The transverse-field Ising model on a tetrahedron with a dangling site on each vertex, at Γ = 3

With Pauli matrices on 8 sites, H = C − Γ Σ Xᵢ and C = Σ J ZᵢZⱼ over 10 bonds:
J = 1 on 1–2, 1–3, 1–4, 1–5, 2–3, 2–4, 2–6, 3–4, 3–7, 4–8
Bound the lowest energy E₀.

Bounds are rounded outwards (lower ones down, upper ones up), and the values g(b) are rounded down before they are summed. Errors come from the printed bounds.

C is least, −6, in 6 configurations, such as {3,4,5,6} down, which frustrates 1–2, 3–4. So −6 − 8×3 = −30 ≤ E₀ ≤ −24, the energy with every X = 1. Give each site half of its bonds' energy, of size at most ½Σ|J|. Xᵢ anticommutes with that, so E₀ ≥ −4×√(3² + 0.5²) − 4×√(3² + 2²) ≥ −26.588.

No off-diagonal element is positive, so E₀ ≥ min Hψ/ψ over configurations, for any ψ > 0 (Barta). Take ψ = r^(C/2) with r = 0.865. If flipping site i raises C by 2bᵢ, then Hψ/ψ = Σ g(bᵢ) with g(b) = −b/2 − 3×0.865ᵇ, which is at least −3.68 at b = 4, −3.245 at 2, −3.095 at 1, −3 at 0, −2.969 at −1, −3.01 at −2, −3.359 at −4. The worst configuration at each value of C:
C | configurations | down spins of the worst | Hψ/ψ
−6 | 6 | {3,4,5,6} | 4g(2) + 4g(1) ≥ −25.36
−4 | 32 | {2,3,4,5} | g(4) + 4g(1) + 3g(0) ≥ −25.06
−2 | 68 | {3,5,6} | g(4) + 3g(1) + 2g(0) + g(−1) + g(−2) ≥ −24.944
0 | 72 | {2,5} | g(4) + 2g(1) + g(0) + 2g(−1) + 2g(−2) ≥ −24.828
2 | 40 | {1} | g(4) + g(1) + 3g(−1) + 3g(−2) ≥ −24.712
4 | 16 | {1…5} | 3g(1) + g(−1) + 3g(−2) + g(−4) ≥ −24.643
6 | 12 | {5,6} | 2g(1) + 2g(−1) + 2g(−2) + 2g(−4) ≥ −24.866
8 | 8 | {5} | g(1) + 3g(−1) + g(−2) + 3g(−4) ≥ −25.089
10 | 2 | {} | 4g(−1) + 4g(−4) ≥ −25.312
So Barta's bound is E₀ ≥ −25.36.

The eigenvector certifies −24.71027 ≤ E₀ ≤ −24.71026. It has mean X ≈ 0.97, and weight ≈ 0.057 on the 6 minima of C. Optimized Barta and Rayleigh bounds, with sizes counted after symmetry, and errors from that upper end relative to the 0.71026 that it gains below −24:
  log ψ ∝ C (1 parameter): −25.348 (90%) and −24.7037 (0.92%)
  a weight per bond (2 parameters): −25.041 (47%) and −24.7069 (0.47%)
  + ZᵢZⱼ at distance 2 (3 parameters): −24.766 (7.8%) and −24.71014 (0.017%)
  + all ZᵢZⱼ (4 parameters): −24.749 (5.5%) and −24.71018 (0.011%)
  + any function of each bᵢ (6 parameters): −24.7143 (0.57%) and −24.71026 (<0.01%)
Minimizing ⟨H⟩ subject only to ⟨O†O⟩ ≥ 0 needs no enumeration. It gives −24.725 (2.1%; 14 moments) with O spanned by 1 and single Paulis, −24.725 (2.1%; 22 moments) with bond ZZ too and −24.71031 (<0.01%; 72 moments, 0.1 s) with all bond strings.

The two simple lower bounds at other fields, each retuned, with wC shared out among the sites and the rest bounded by C's minimum:
Γ | w | anticommutation ≥ | r | Barta ≥ | E₀ ≤
0.25 | 0.1 | −7.71 | 0.51 | −6.78 | −6.20
1 | 0.5 | −12.78 | 0.715 | −10.91 | −9.76
10 | 1 | −80.85 | 0.953 | −80.47 | −80.23